Exactly solvable pieces for the spin-1/2 Heisenberg model on the anisotropic kagome lattice, J = (1, 1/2)

Spins 1/2 sit on the infinite anisotropic kagome lattice. Its 2D cell has three sites (A, B1, B2), and B1(0,1) is B1 shifted by (0,1) cells. Each cell's six bonds form two symmetry classes:
class 1, J₁ = 1: A–B1, A–B1(0,1), A–B2, A–B2(−1,1) (making a connected net)
class 2, J₂ = 1/2: B1–B2, B1–B2(−1,0) (making chains)
H = Σ J Sᵢ·Sⱼ counts each bond once, with ħ = 1. Bound the ground-state energy per site, e.

Decimal bounds are rounded outwards (lower ones down, upper ones up). Gaps and percentages come from the printed numbers.

Let cₖ be the mean of ⟨S·S⟩ over class k. The classes have 4/3 and 2/3 bonds per site, so e = (4/3)c₁ + (1/3)c₂. An operator inequality on a small piece, averaged over its symmetry copies, constrains c₁ and c₂ in any state. Minimizing e under such constraints gives a lower bound. A piece's sites are numbered as listed, and a sum of spins shares its letter with its quantum number.

Single bonds allow −3/4 ≤ c₁, c₂ ≤ 1/4, so e ≥ −5/4, with the optimum c = (−3/4, −3/4).

Stars.
(a) On the four-arm star {A, B1, B2, B1(0,1), B2(−1,1)}, K = S₂+S₃+S₄+S₅ and T = S₁+K give S₁·K = (1/2)T(T+1) − (1/2)K(K+1) − 3/8, with minimum −3/2 at (K, T) = (2, 3/2) (next −1 at (1, 1/2), then 0 at (0, 1/2)). Its four bonds of class 1 give 4c₁ ≥ −3/2, which the last optimum's −3 violates.
(b) The four-arm star {B1, A, B2, A(0,−1), B2(−1,0)} has the levels of (a). Its bonds 1–2, 1–4 (class 1) and 1–3, 1–5 (class 2) give 2c₁ + 2c₂ ≥ −3/2, which the last optimum's −3 violates.
By (a) and (b), e = (1/4)(4c₁) + (1/6)(2c₁ + 2c₂) ≥ −3/8 − 1/4 = −5/8, now at c = (−3/8, −3/8).

Simplices.
(c) On the triangle {A, B1, B2}, T = S₁+S₂+S₃ gives S₁·S₂ + S₁·S₃ + S₂·S₃ = (1/2)T(T+1) − 9/8, with minimum −3/4 at T = 1/2 (next 3/4 at 3/2). Its bonds 1–2, 1–3 (class 1) and 2–3 (class 2) give 2c₁ + c₂ ≥ −3/4, which the last optimum's −9/8 violates.
By (a) and (c), e = (1/6)(4c₁) + (1/3)(2c₁ + c₂) ≥ −1/4 − 1/4 = −1/2, now at c = (−3/8, 0).

Pieces with weighted inner bonds.
(d) On the bow tie {A, B1, B2, B1(0,1), B2(−1,1)}, K = S₂+S₃, L = S₄+S₅, M = K+L and T = S₁+M give 2S₁·M + S₄·S₅ + S₂·S₃ = T(T+1) − M(M+1) + (1/2)L(L+1) + (1/2)K(K+1) − 9/4, with minimum −5/2 at (K, L, M, T) = (0, 1, 1, 1/2) and (1, 1, 2, 3/2) (next −3/2 at (0, 0, 0, 1/2) and (1, 1, 1, 1/2)), up to swapping like groups of sites. Its bonds 1–2, 1–3, 1–4, 1–5 (class 1) and 2–3, 4–5 (class 2), counted with their weights, give 8c₁ + 2c₂ ≥ −5/2, which the last optimum's −3 violates.
By (d), e = (1/6)(8c₁ + 2c₂) ≥ −5/12, now at c = (−1/4, −1/4).

Trial states give upper bounds.
Put B1 and B2 down and A up in every cell. Then 4 of 4 and 0 of 2 bonds are antiparallel, so c = (−1/4, 1/4) and e ≤ −1/4 = −0.25.
On each antiparallel bond, with i up and j down, now apply exp(−2iθ SˣᵢSʸⱼ), and write s = sin θ, u = cos θ. These gates commute, and a partner of spin S shortens a site's mean spin by u^(2S). Summing 2S over a site's partners gives m = 4 (A) and 2 (B1, B2). With g = uᵐ⁻¹, a gated bond's ⟨S·S⟩ is multiplied by gᵢgⱼ + s(gᵢ + gⱼ), and any other's by u^(2S) for each partner that its ends don't share:
  c₁ = −(1/4)u⁴ − (1/4)su − (1/4)su³
  c₂ = (1/4)u²
At s = 0.39, c ≈ (−0.3456, 0.2120) and e ≤ −0.3901.
Or isolate the bonds {A, B1(0,1)} and {A(0,1), B2(0,1)} and the bond {B1, B2}, repeated by (1,0) and (1,−2). Rotation-averaged ground states make all other bonds vanish. So e ≤ (−2 × 3/4 − 3/8)/6 = −5/16 = −0.3125.

Each row keeps the pieces above it, except in the last column. Gaps run from the exact fractions above to the −0.3901 of the gated state, relative to its magnitude.
pieces added | inequalities kept for these pieces (the strongest for each left side) | e ≥ | gap | e ≥ from these and single bonds
single bonds | 4 | −1.2500 | 220% | −1.2500
stars | 5 | −0.6250 | 60% | −0.6250
simplices | 1 | −0.5000 | 28% | −0.5834
pieces with weighted inner bonds | 11 | −0.4167 | 6.8% | −0.4167
The last column also rests on:
  for simplices, e = (1/3)(−c₂) + (2/3)(2c₁ + c₂) ≥ −1/12 − 1/2 = −7/12
Of the inequalities kept in all rows together, 13 aren't printed above, as no bound in the table needs them.

So −0.4167 ≤ e ≤ −0.3901. With e ≤ −0.3901, the inequalities above force −0.375 ≤ c₁ ≤ −0.210; c₂ ≥ −0.330.

Varying J₂ alone also uses:
  3c₁ + 4c₂ ≥ −9/4, from weights 2 (1–2, 1–3, 1–4) and 1 (3–4) on the tailed triangle {B1, B2(−1,0), A, B2}
  6c₁ + 4c₂ ≥ −5/2, from weights 2 (1–2, 1–3, 1–4, 1–5) and 1 (2–3, 4–5) on the bow tie {B1, A, B2, A(0,−1), B2(−1,0)}
The bound is then a broken line:
J₂ | optimal c | e ≥
0 to 1/2 | (−3/8, 1/4) | −1/2 + (1/6)J₂
1/2 to 4/3 | (−1/4, −1/4) | −1/3 − (1/6)J₂
4/3 to 2 | (−1/12, −1/2) | −1/9 − (1/3)J₂